The vorticity at which a superconducting ring nucleates in a uniform field

The linearized Ginzburg–Landau operator H = (−i∇ − A)² acts on the continuum ring 1/2 < r < 1, with ∂ψ/∂r = 0 at r = 1/2 and ∂ψ/∂r = 0 at r = 1. The field is B = 10, in the hole too, so A_φ = 5r. Which angular factor e^(imφ) has the lowest level E, and what is E?

Bounds are rounded outwards (lower ones down, upper ones up). Gaps come from the printed numbers.

The enclosed flux is Φ = 5r² quanta, and sector m has the potential (m − Φ)²/r². Since 1.25 ≤ Φ ≤ 5, any m < 1 or m > 5 has a higher potential everywhere than the nearer of those two, and can't be lowest. Put r = 1/2 + ½x and call the radial function f(x). For f > 0 obeying the boundary conditions, a sector's lowest level lies within the range of Hf/f (Barta). When its numerator and denominator are expanded in x^j(1 − x)^(n − j), with n the larger degree, Hf/f is a weighted mean of the ratios of their coefficients. Numerical solutions suggest separating the sectors at 2.6.

m = 3: Hf = [−(16 + 32x + 16x²)f″ − (16 + 16x)f′ + (49 − 140x + 30x² + 100x³ + 25x⁴)f]/(4 + 8x + 4x²), with f′(1) = 0 and f′(0) = 0.
  f = 9 + 11x² − 21x³ + 14x⁴ − 3x⁵, f′ = 22x − 63x² + 56x³ − 15x⁴,
  Hf/f = (89 − 300x + 2457x² − 3957x³ + 2757x⁴ − 437x⁵ − 985x⁶ + 785x⁷ + 50x⁸ − 75x⁹)/(36 + 72x + 80x² + 4x³ − 68x⁴ + 16x⁵ + 32x⁶ − 12x⁷).
The ratios are 89/36 ≈ 2.47, 501/396 ≈ 1.27, 3261/1952 ≈ 1.67, 12318/5604 ≈ 2.20, 25026/10204 ≈ 2.45, 30202/12112 ≈ 2.49, 22368/9352 ≈ 2.39, 9824/4552 ≈ 2.16, 2560/1280 ≈ 2.00, 384/160 ≈ 2.40, all below 2.6.

m = 1: Hf = [−(16 + 32x + 16x²)f″ − (16 + 16x)f′ + (1 + 20x + 110x² + 100x³ + 25x⁴)f]/(4 + 8x + 4x²).
  f = 3 − 3x² + 2x³, f′ = −6x + 6x²,
  Hf/f = (99 + 156x + 39x² − 46x³ − 215x⁴ − 80x⁵ + 125x⁶ + 50x⁷)/(12 + 24x − 16x³ + 4x⁴ + 8x⁵).
The ratios are 99/12 ≈ 8.25, 849/108 ≈ 7.86, 3054/396 ≈ 7.71, 5954/764 ≈ 7.79, 6576/840 ≈ 7.83, 3808/536 ≈ 7.10, 960/192 ≈ 5.00, 128/32 ≈ 4.00, all above 2.6.

m = 2: Hf = [−(16 + 32x + 16x²)f″ − (16 + 16x)f′ + (9 − 60x + 70x² + 100x³ + 25x⁴)f]/(4 + 8x + 4x²).
  f = 20 − 2x² − 13x³ + 19x⁴ − 9x⁵ + 2x⁶, f′ = −4x − 39x² + 76x³ − 45x⁴ + 12x⁵,
  Hf/f = (244 + 240x + 982x² − 1757x³ + 1967x⁴ − 843x⁵ − 614x⁶ + 825x⁷ − 285x⁸ − 25x⁹ + 50x¹⁰)/(80 + 160x + 72x² − 68x³ − 36x⁴ + 64x⁵ + 12x⁶ − 20x⁷ + 8x⁸).
The ratios are 244/80 ≈ 3.05, 2680/960 ≈ 2.79, 14122/5112 ≈ 2.76, 44019/15868 ≈ 2.77, 88564/31744 ≈ 2.79, 120782/42772 ≈ 2.82, 113401/39412 ≈ 2.88, 72216/24640 ≈ 2.93, 29800/10068 ≈ 2.96, 7168/2448 ≈ 2.93, 784/272 ≈ 2.88, all above 2.6.

m = 4: Hf = [−(16 + 32x + 16x²)f″ − (16 + 16x)f′ + (121 − 220x − 10x² + 100x³ + 25x⁴)f]/(4 + 8x + 4x²).
  f = 2 + 5x² − 6x³ + 2x⁴, f′ = 10x − 18x² + 8x³,
  Hf/f = (82 − 344x + 1321x² − 1658x³ + 1050x⁴ + 120x⁵ − 495x⁶ + 50x⁷ + 50x⁸)/(8 + 16x + 28x² + 16x³ − 20x⁴ − 8x⁵ + 8x⁶).
The ratios are 82/8 ≈ 10.25, 312/80 ≈ 3.90, 1209/364 ≈ 3.32, 3636/968 ≈ 3.76, 6275/1600 ≈ 3.92, 6712/1640 ≈ 4.09, 4472/1004 ≈ 4.45, 1504/336 ≈ 4.48, 176/48 ≈ 3.67, all above 2.6.

m = 5: Hf = [−(16 + 32x + 16x²)f″ − (16 + 16x)f′ + (225 − 300x − 50x² + 100x³ + 25x⁴)f]/(4 + 8x + 4x²).
  f = 2 + 9x² − 6x³, f′ = 18x − 18x²,
  Hf/f = (162 − 888x + 2789x² − 2986x³ + 1400x⁴ + 1200x⁵ − 375x⁶ − 150x⁷)/(8 + 16x + 44x² + 48x³ − 12x⁴ − 24x⁵).
The ratios are 162/8 ≈ 20.25, 246/72 ≈ 3.42, 863/308 ≈ 2.80, 3309/788 ≈ 4.20, 5256/1220 ≈ 4.31, 5456/1076 ≈ 5.07, 4032/480 ≈ 8.40, 1152/80 ≈ 14.40, all above 2.6.

So the ground state has m = 3. Polynomials fitted to flatten Hf/f about the numerical energies, checked exactly, for it and for m = 2, which lies about 0.676 higher:
degree | E ≥ | E ≤ | m = 2 level ≥ | ≤ | E's gap/splitting | seconds
3 | −0.8 | 8.5 | 1.7 | 5.9 | 14 | 0.008
4 | 1.1 | 3.4 | 2.3 | 3.5 | 3.4 | 0.01
6 | 2.11 | 2.29 | 2.857 | 2.886 | 0.27 | 0.01
8 | 2.187 | 2.203 | 2.8690 | 2.8724 | 0.024 | 0.02
11 | 2.19499 | 2.19521 | 2.870610 | 2.870650 | 3.3e-4 | 0.04
15 | 2.19509797 | 2.19509851 | 2.870629769 | 2.870629848 | 8.0e-7 | 0.06

The candidate sectors' lowest levels are about 6.950 (m = 1), 2.871 (m = 2), 2.195 (m = 3), 4.272 (m = 4) and 8.549 (m = 5). The commutator bound H ≥ B would claim 10, which is false here: it omits a boundary term.

The lowest sector as B is scaled:
factor | m | lower | upper
0.3 | 1 | 0.2527 | 0.2528
0.55 | 1 | 1.0553 | 1.0554
0.85 | 2 | 1.6547 | 1.6548
1 | 3 | 2.1950 | 2.1951
1.1 | 3 | 2.5091 | 2.5092